A moment bootstrap for the attractive Hubbard model on the tetragonal lattice at n = 1

Spin-½ electrons move on an infinite three-dimensional lattice. The bond vectors, in the lattice basis, are of two types:
  α (in the layers): (1,0,0), (0,1,0), with t = 1
  β (between layers): (0,0,1), with t = 0.3
Each site has six bonds.

  H = −Σ_bonds t T_ij + Σ_sites (U/2) q_i²,

with T_ij = Σ_σ (c†_iσ c_jσ + h.c.) and q_i = n_i − 1. Here U = −1. There is n = 1 electron per site, and e is the ground-state energy per site. Which families of operators raise the lower bound on e most?

Bounds on e are rounded outwards (lower ones down, upper ones up). Gaps and percentages come from the rounded bounds.

For any operators O_a, the matrix ⟨O_a† O_b⟩ is positive semidefinite. The expectation values (moments) of a ground state averaged over the symmetries of H, particle–hole included, obey this. So the least energy of all symmetric moments that do, and that have the given density, is a lower bound, which a sum of squares certifies. Sites are named by position, so 100 is the site at (1,0,0). The equation of motion
  [c↑(111), H] = −[c↑(011) + c↑(101) + c↑(121) + c↑(211)] − 0.3 [c↑(110) + c↑(112)] − (n↓(111) − ½) c↑(111)
suggests which O to try.

Positive density matrices on single bonds, kept throughout, give e ≥ −4.8568. At that optimum the amplitudes g = ⟨c†_i↑ c_j↑⟩ around a site have Σg² = 6 × 0.4993² ≈ 1.496, above Pauli's limit ⟨n↑⟩(1 − ⟨n↑⟩) = 0.500 × 0.500 ≈ 0.250. Operators are taken from windows: those of radius 0 to 2, counted in bonds, around the sites 000 010 hold 2, 12 and 38 sites. Taking as O every c_i and c†_i in the largest window gives −2.3042. That optimum has Σg² = 4 × 0.2156² + 2 × 0.0867² ≈ 0.201. The site is empty, spin up, spin down or doubly occupied with probabilities 0.476, 0.024, 0.024 and 0.476, for which Cauchy–Schwarz allows 0.024(√0.476 + √0.476)² ≈ 0.046, so no state has these moments. Adding b_iσ = (2n_i,−σ − 1)c_iσ gives −2.0992. With windows of radius 0, 1 and 2 this bound is −4.8568, −2.3098 and −2.0992.

Upper bounds come from trial states. Uncorrelated sites, filled at random so as to minimize just the on-site terms, have energy −0.5. A Hartree–Fock state with no appreciable local spins and about equal densities on all sites gives e ≤ −1.9147. Separate rods holding 5/9 of the bonds, in matrix-product states of bond dimension 50, give e ≤ −1.6885. A gap is the distance from a lower bound to −1.9147, relative to the energy −0.5 + 1.9147 = 1.4147 gained over the uncorrelated sites.

Each round now tries every remaining family and keeps the best. One-site operators fill the window of radius 2, and the others that of radius 1, which has 15 bonds. Here a pair i, j is a bond; l is two bonds from i; S is the spin. Adjoints and all spin components are included. The 4-site ρ is the density matrix of the sites 000 001 010 011. A ground state also has ⟨[H, O]⟩ = 0, which is tried for number-conserving O of low degree whose equation needs no new moments. Each entry is the rise of the rounded lower bound, in percent of the distance 0.1845 from −2.0992 to the upper bound, and 0 stands for anything under 0.05.
family | new moments at first | round 1 | round 2 | round 3
{n_i, n_i², S_i, c†_i c_j} | 189 | 0 | 0 | 0
{c_i c_i, c_i c_j} | 68 | 0 | 0 | 0
q_i c_j | 92 | 0.5 | 0.2 | 0.2
S_i c_j | 116 | 0.8 | 0.5 | 0.4
c†_i c_j c_j | 91 | 0.2 | 0.1 | 0.1
S_i S_j | 49 | 0 | 0 | 0
S_i b_j | 116 | 0.8 | kept | kept
q_i b_j | 92 | 0.5 | 0.1 | 0
c_i c_l | 117 | 0 | 0 | 0
S_i c_l | 403 | 0.2 | 1.0 | kept
4-site ρ | 160 | 0 | 0 | 0
⟨[H, O]⟩ = 0 | 0 | no equations | no equations | no equations
Once S_i b_j is in, the gain from S_i c_l grows from 0.2% to 1.0%.

In the ladder each row adds to those above it. The last columns are some uncertified means at one optimum. Sums and limits use their unrounded values.
added | moments | largest matrix | seconds for this solve alone | lower bound | gap | q_i² | T_ij on α | T_ij on β | S_i·S_j on α | S_i·S_j on β | Σg² | its Cauchy–Schwarz limit
bonds only | 13 | 4 | <0.1 | −4.8568 | 208% | 0.527 | 1.997 | 1.997 | −0.355 | −0.355 | 1.496 | 0.249
c_i | 30 | 38 | <0.1 | −2.3042 | 28% | 0.951 | 0.862 | 0.347 | −0.037 | −0.015 | 0.201 | 0.046
b_i | 60 | 76 | <0.1 | −2.0992 | 13% | 0.581 | 0.855 | 0.330 | −0.161 | −0.092 | 0.196 | 0.243
S_i b_j | 176 | 106 | 0.2 | −2.0978 | 13% | 0.576 | 0.855 | 0.331 | −0.119 | −0.106 | 0.197 | 0.244
S_i c_l | 705 | 166 | 2 | −2.0960 | 13% | 0.569 | 0.856 | 0.332 | −0.076 | −0.011 | 0.197 | 0.245
S_i c_j | 941 | 196 | 3 | −2.0953 | 13% | 0.566 | 0.856 | 0.333 | −0.059 | −0.009 | 0.197 | 0.246
all the others at once | 2169 | 286 | 15 | −2.0939 | 13% | 0.554 | 0.858 | 0.334 | −0.062 | −0.010 | 0.198 | 0.247
A spin with six neighbours has Σ_j S_i·S_j ≥ −2. In the row 'c_i', a site holds a spin with probability 0.048, which allows −0.096, yet the sum is −0.177. The later rows respect this to 0.01.

From the bound −2.0953 after round 3, leaving out c_i costs 0.7814; b_i costs 0.0461; S_i b_j costs 0.0018; S_i c_l costs 0.0015; S_i c_j costs 0.0007.

The gap 0.1792 of the best bound splits among the terms of H by the difference of their uncertified means:
term | coefficient per site | mean in the bound | in the best trial state | part of the gap
q_i² | −0.5 | 0.554 | 0.500 | 0.027
T_ij on α bonds | −2 | 0.858 | 0.792 | 0.132
T_ij on β bonds | −0.3 | 0.334 | 0.269 | 0.020

Result: −2.0939 ≤ e ≤ −1.9147, a gap of 13%.